Two-sided bounds on the π ionization energies of 2-fluoropyridine

2-Fluoropyridine, C₅H₄FN, is the planar ring N–C(F)–CH–CH–CH–CH, numbered 1 to 6 in that order, with F7 on C2. The ring atoms lie on a circle in the yz plane, with z pointing from its centre to N1 and numbers increasing from +z towards +y, and outside bonds are radial. It has N1–C2 = 1.31, C2–C3 = 1.40, C3–C4 = 1.40, C4–C5 = 1.40, C5–C6 = 1.40, C6–N1 = 1.33, C2–F7 = 1.33 and C–H = 1.09 Å. Ĥ is the Coulomb Hamiltonian of 8 π electrons (42 more are frozen) in 7 orbitals: π₁² π₂² π₃² π₄² of Hartree–Fock (RHF) in cc-pVDZ, and the 3 virtual π combinations closest to the STO-3G space. Its rounded integrals define a finite-basis problem, not the continuum one. Energies are in eV, with totals counted from E(RHF) = −345.575 Eh. The Fock levels are π₁ −19.16 (81% on F7), π₂ −14.82 (27% on N1), π₃ −10.74 (36% on C4), π₄ −9.55 (29% on C5), π₅ 5.44 (34% on C4), π₆ 5.84 (34% on C2) and π₇ 11.86. Percentages are uncertified weights of orbitals on atoms and, below, of vectors in excitations i → a of the RHF determinant (only the largest are listed).

ψ is the lowest of 490 ¹A′ states (in Cs). Bound the vertical ionization energies I₁ ≤ I₂ ≤ …, counted within each symmetry, to ²A″ states of C₅H₄FN⁺ in the same orbitals, with trial spaces of up to n + 1 holes and n particles (1h, 2h1p, …) and sharp floors under higher levels. Bounds are rounded outwards. Widths are taken from the printed bounds; other table entries, intermediate steps and diagnostics use unrounded values.

As exceptions, the intervals for I + ε and comparisons between bounds come from the printed numbers. In the tables, the Ritz value θ₁ is an upper bound, and so is rounded up.

A converged Temple bound fixes ψ's energy at −1.8929. Counted from there, Ritz values θ_j are upper bounds on I_j. Let W be the Gram matrix of their residuals, with W₁₁ = σ₁². Let β_m be level m + 1, rounded down after an untimed diagonalization and proved by a Cholesky factorization, so that I_(m+1) ≥ β_m. If θ_m < β_m, the eigenvalues of the m×m matrix θ_j δ_jk − W_jk/√((β_m − θ_j)(β_m − θ_k)) are lower bounds on I₁ to I_m (Lehmann; Temple for m = 1).

²A″ has 784 states, beginning with 91% π₄ hole, 89% π₃ hole, 72% π₂ hole and 51% π₄² → π₆, and β₁ = 10.65, β₂ = 13.52 and β₃ = 16.27. The bare π₄ hole has θ = 9.546 + 1.893, and 28% of its variance is from 2h1p terms; its largest part is 13% π₃² π₄ → π₅². At 3h2p, θ₁ = 9.745, θ₂ = 10.727, W₁₁ = 2.573, W₂₂ = 2.987 and |W₁₂| = 0.08401. Temple gives I₁ ≥ 9.745 − 2.573/(10.65 − 9.745) ≈ 6.90. For m = 2 the diagonal is 9.745 − 2.573/3.775 = 9.06 and 10.727 − 2.987/2.793 = 9.66, and the coupling 0.08401/√(3.775×2.793) = 0.0259, so I₁ ≥ 9.06 and I₂ ≥ 9.65.
space | size | ms | θ₁ | σ₁ | I₁ ≥ (m = 1) | I₁ ≥ (m = 2) | I₁ ≥ (m = 3) | I₂ without β₁ | I₃ without β₂
1h | 4 | 1 | 11.44 | 6.04 | – | −30.53 | – | [−6.11, 12.63] | ≤ 16.71
2h1p | 52 | 1 | 10.78 | 5.13 | – | −2.60 | −4.78 | [5.98, 11.73] | [6.09, 14.84]
3h2p | 244 | 3 | 9.75 | 1.60 | 6.90 | 9.06 | 9.34 | [10.18, 10.73] | [12.08, 13.64]
4h3p | 540 | 12 | 9.71 | 0.949 | 8.75 | 9.46 | 9.56 | [10.50, 10.67] | [13.11, 13.55]
5h4p | 732 | 27 | 9.6828 | 0.0946 | 9.6735 | 9.6804 | 9.6813 | [10.6493, 10.6507] | [13.5146, 13.5211]
6h5p | 780 | 33 | 9.6827 | 0.0389 | 9.6810 | 9.6822 | 9.6824 | [10.6504, 10.6506] | [13.5197, 13.5209]
At 3h2p, m = 3 is 7.0 times as tight as Temple.

The best bounds, including those from β, compare with Koopmans' theorem (ε is the Fock level, as rounded) as follows, for the distinct tabulated levels enclosed to within 2 eV:
state | largest part | I | width/I | Koopmans' −ε | I + ε
1 ²A″ | 91% π₄ hole | [9.6824, 9.6827] | 0.0031% | 9.55 | [0.1324, 0.1327]
2 ²A″ | 89% π₃ hole | [10.6504, 10.6506] | 0.0019% | 10.74 | [−0.0896, −0.0894]
3 ²A″ | 72% π₂ hole | [13.52, 13.5209] | 0.0067% | 14.82 | [−1.3000, −1.2991]